Laser alignment of disilylmethane at 100 GW/cm²

Treat disilylmethane (SMILES [SiH3]C[SiH3]) as a rigid rotor with polarizabilities 12.35, 9.72 and 9.35 Å³ along its principal axes of inertia a, b and c (B3LYP/def2-SVPD), in a linearly polarized, nonresonant laser. With no angular momentum about the polarization, a state is a function of the polarization's direction n = (x, y, z) in that frame. In GHz, with L = −i n×∇ on the unit sphere, rounded rotational constants, a coupling of 0.3163 per Å³·GW/cm² and an isotropic shift dropped,

H = 18.7 L_x² + 2.81 L_y² + 2.63 L_z² − 94.9x² − 11.7y².

Ignoring nuclear spin, bound the ground level E, the distance δ to the lowest level that is odd under n → −n, and the alignment ⟨x²⟩. All claims are about this model, not about experiment.

Bounds, including derived ones, are rounded outwards (lower ones down, upper ones up). Percentages come from the printed numbers.

Write X = x², Y = y² and Z = z², so that X + Y + Z = 1. Since ‖(iL_x − w·yz)ψ‖² ≥ 0, L_x² ≥ w(Z − Y) − w²YZ for any real w, and cyclically for the other axes. The choices w = (−0.11, 5.2, −5.09) give

18.7 L_x² ≥ −2.057(Z − Y) − 0.22627YZ,
2.81 L_y² ≥ 14.612(X − Z) − 75.9824ZX,
2.63 L_z² ≥ −13.3867(Y − X) − 68.138303XY,

so H ≥ U ≈ −66.901X − 23.03Y − 16.669Z − 0.226YZ − 75.982ZX − 68.138XY. A quadratic on a triangle is lowest at a corner, or at a stationary point of an edge or of the inside. The corners give −66.901, −23.030 and −16.669, and the stationary points −69.083 at (0.831, 0, 0.169) and −69.062 at (0.822, 0.178, 0). Hence E ≥ −69.09, where the potential alone gives −94.9.

The table shows what each square is worth, with the other w's optimized again. If the w's add to zero, U is the local energy of the exponential of a quadratic form, as in Barta's method. Slack is the distance to the best upper bound below, −66.65627156, relative to the zero-point energy 28.2.

choice | bound | slack
all three free | −69.09 | 8.6%
sum zero: (−0.11, 5.2, −5.09) | −69.09 | 8.6%
without 18.7 L_x² | −69.10 | 8.7%
without 2.81 L_y² | −77.4 | 38%
without 2.63 L_z² | −76.27 | 34%

Here the third free parameter gains almost nothing over Barta's form.

From above, |x|⁴ has ⟨x²⟩ = 9/11 and energy 5.44·16/7 − 94.9·9/11 − 11.7/11, so E ≤ −66.27, too high by 1.4% of the zero-point energy. To converge, keep the spherical harmonics of one parity up to degree J (Ritz's upper bound), and among the rest replace the potential by −94.9. That lowers H and leaves only degree J + 2 coupled, while higher degrees lie above 2.63(J + 4)(J + 5) − 94.9.

J (even, odd) | E | odd level | δ | time
0, 1 | [−92, −35] | [−82, −53] | [−47, 39] | 10 ms
2, 3 | [−72.0, −62.4] | [−67.7, −65.4] | [−6, 7] | 10 ms
4, 5 | [−66.79, −66.41] | [−66.645, −66.593] | [−0.24, 0.20] | 20 ms
6, 7 | [−66.6575, −66.6516] | [−66.63131, −66.63076] | [0.0202, 0.0268] | 20 ms
8, 9 | [−66.656278, −66.656236] | [−66.6312115, −66.6312088] | [0.025024, 0.025070] | 30 ms
10, 11 | [−66.65627171, −66.65627156] | [−66.631211146, −66.631211135] | [0.0250604, 0.0250606] | 50 ms

This passes the three squares at J = 4. Without the laser δ would be 5.44, so it is now 0.0046 of that. E is concave in the coefficient 94.9 of −x², with slope −⟨x²⟩. It is at least −65.91561 at 94 and −67.39779 at 95.8, and at most −66.65627 midway. So (−65.91561 + 66.65627)/0.9 ≤ ⟨x²⟩ ≤ (−66.65627 + 67.39779)/0.9, and the a axis of disilylmethane has 0.82295 ≤ ⟨x²⟩ ≤ 0.82392. The last Ritz state has means (0.823, 0.089, 0.087) for (X, Y, Z), uncertified.

Gaps and ratios use the printed bounds unless stated. Intermediate decimals and uncertified values are each rounded from full precision.